Three qubits on a chain with antisymmetric exchange, and one mode with bond coupling

With Pauli matrices X, Y, Z and an untruncated oscillator a, in units of a's quantum,
H = Z₁ + Z₂ + Z₃ − 0.25(X₁Z₂ − Z₁X₂ + X₂Z₃ − Z₂X₃) + a†a + 0.25(X₁Z₂ − Z₁X₂ − X₂Z₃ + Z₂X₃)(a + a†).
Bound the ground energy E from below, by sums of squares and by constraints on the ground state's moments.

Bounds are rounded outwards (lower ones down, upper ones up). Gaps and percentages come from the printed numbers.

H is real. A Ritz state with up to 8 quanta gives E ≤ −3.20119644, which is S ≈ 0.138 below the uncoupled level at −3.063. Dropping the square A†A with A = 0.25(X₁Z₂ − Z₁X₂ − X₂Z₃ + Z₂X₃) + a leaves −0.25 + Z₁ + Z₂ + Z₃ − 0.25(X₁Z₂ − Z₁X₂ + X₂Z₃ − Z₂X₃) + 0.125(Y₁Y₂ − X₁X₃ − Z₁Z₃ + Y₂Y₃), so E ≥ −3.4423, a gap of 1.7 S.

Any other squares A†A may be dropped too, if what remains acts on the qubits alone. Letting A combine a, a† and qubit operators of the same symmetry gives −3.2091, closing 97% of that gap. Further terms in A, the best pair first, with the runners-up in brackets:
Z₁Z₂a and Z₁Z₂a†: −3.20189, 99.7% closed (in their place, the pair with Z₂Z₃a would reach about −3.20189 and that with Z₁Z₂Z₃a −3.20191).

Pruned and rounded, such a certificate is H = R + Σ Qᵢⱼvᵢ†vⱼ, with Q positive semidefinite and given by its lower triangle:
v = (X₁Z₂, iY₁Z₂, Z₁X₂, X₂Z₃, Z₂X₃, iZ₂Y₃, iZ₁Y₂Z₃, a, a†),
Q = [0.101; −0.081, 0.075; −0.097, 0.078, 0.097; −0.097, 0.078, 0.095, 0.097; 0.099, −0.081, −0.097, −0.097, 0.101; −0.081, 0.073, 0.078, 0.078, −0.081, 0.075; −0.157, 0.142, 0.152, 0.152, −0.157, 0.142, 0.28; 0.174, −0.076, −0.178, −0.178, 0.174, −0.076, −0.149, 0.911; 0.076, −0.076, −0.072, −0.072, 0.076, −0.076, −0.149, 0, 0.089].
Expanding reproduces H's terms with oscillators, here up to adjoints:
X₁Z₂a: 0.174 + 0.076 = 0.25
Z₁X₂a: −0.178 − 0.072 = −0.25
X₂Z₃a: −0.178 − 0.072 = −0.25
Z₂X₃a: 0.174 + 0.076 = 0.25
a†a: 0.911 + 0.089 = 1
iY₁Z₂a: 0.076 − 0.076 = 0
iZ₂Y₃a: 0.076 − 0.076 = 0
iZ₁Y₂Z₃a: 0.149 − 0.149 = 0
What remains is R = −0.915 + 0.838(Z₁ + Z₃) + Z₂ − 0.25(X₁Z₂ − Z₁X₂ + X₂Z₃ − Z₂X₃) + 0.194(Y₁Y₂ + Y₂Y₃) + 0.304(Z₁Z₂ + Z₂Z₃) − 0.198X₁X₃ − 0.146Y₁Y₃ − 0.19Z₁Z₃ − 0.284(X₁X₂Z₃ + Z₁X₂X₃) − 0.156(Y₁Y₂Z₃ + Z₁Y₂Y₃), whose lowest eigenvalue gives E ≥ −3.252. This short version closes 79% of the first gap.

Allowing every A that is linear in the oscillator is the same as minimizing ⟨H⟩ over moments of degree 2 with all ⟨A†A⟩ ≥ 0, and gives −3.20119645. An eigenstate also has ⟨[H, O]⟩ = 0.
A ground state has ⟨O†[H, O]⟩ ≥ 0 as well, since O cannot lower its energy. One case limits the fourth moment:
O = a²: ⟨0.5(X₁Z₂a†²a − Z₁X₂a†²a − X₂Z₃a†²a + Z₂X₃a†²a) + 2a†²a²⟩ ≤ 0.

With O running over the products whose commutator fits the degree, and ⟨Oᵢ†[H, Oⱼ]⟩ a positive matrix, these constraints leave the bound at −3.20119645, a gap of 7.2e-8 S, both at degree 2 (199 moments, 0.7 s) and at degree 4 (491 moments, 9 s). The solver's residuals are bounded with the ground state's ‖aᵏψ‖ ≤ 1, which follows from taking those powers for O. Maximizing ⟨H⟩ under all the constraints gives E ≤ −3.2011961 with no trial state.

With ⟨H⟩ held below the Ritz bound, the squares and commutators of degree 4, with the limits on fourth moments, enclose these moments of the equal mixture of ground states:
moment | optimum with squares of degree 2 (uncertified) | proved
⟨Z₁⟩ | −0.955 | [−0.9553, −0.9552]
⟨Z₂⟩ | −0.930 | [−0.9298, −0.9297]
⟨Z₃⟩ | −0.955 | [−0.9553, −0.9552]
⟨X₁Z₂⟩ | 0.227 | [0.2266, 0.2267]
⟨Z₁X₂⟩ | −0.018 | [−0.0178, −0.0177]
⟨X₂Z₃⟩ | 0.018 | [0.0177, 0.0178]
⟨Z₂X₃⟩ | −0.227 | [−0.2267, −0.2266]
⟨X₁Z₂a⟩ | −0.109 | [−0.1095, −0.1094]
⟨Z₁X₂a⟩ | 0.202 | [0.2021, 0.2022]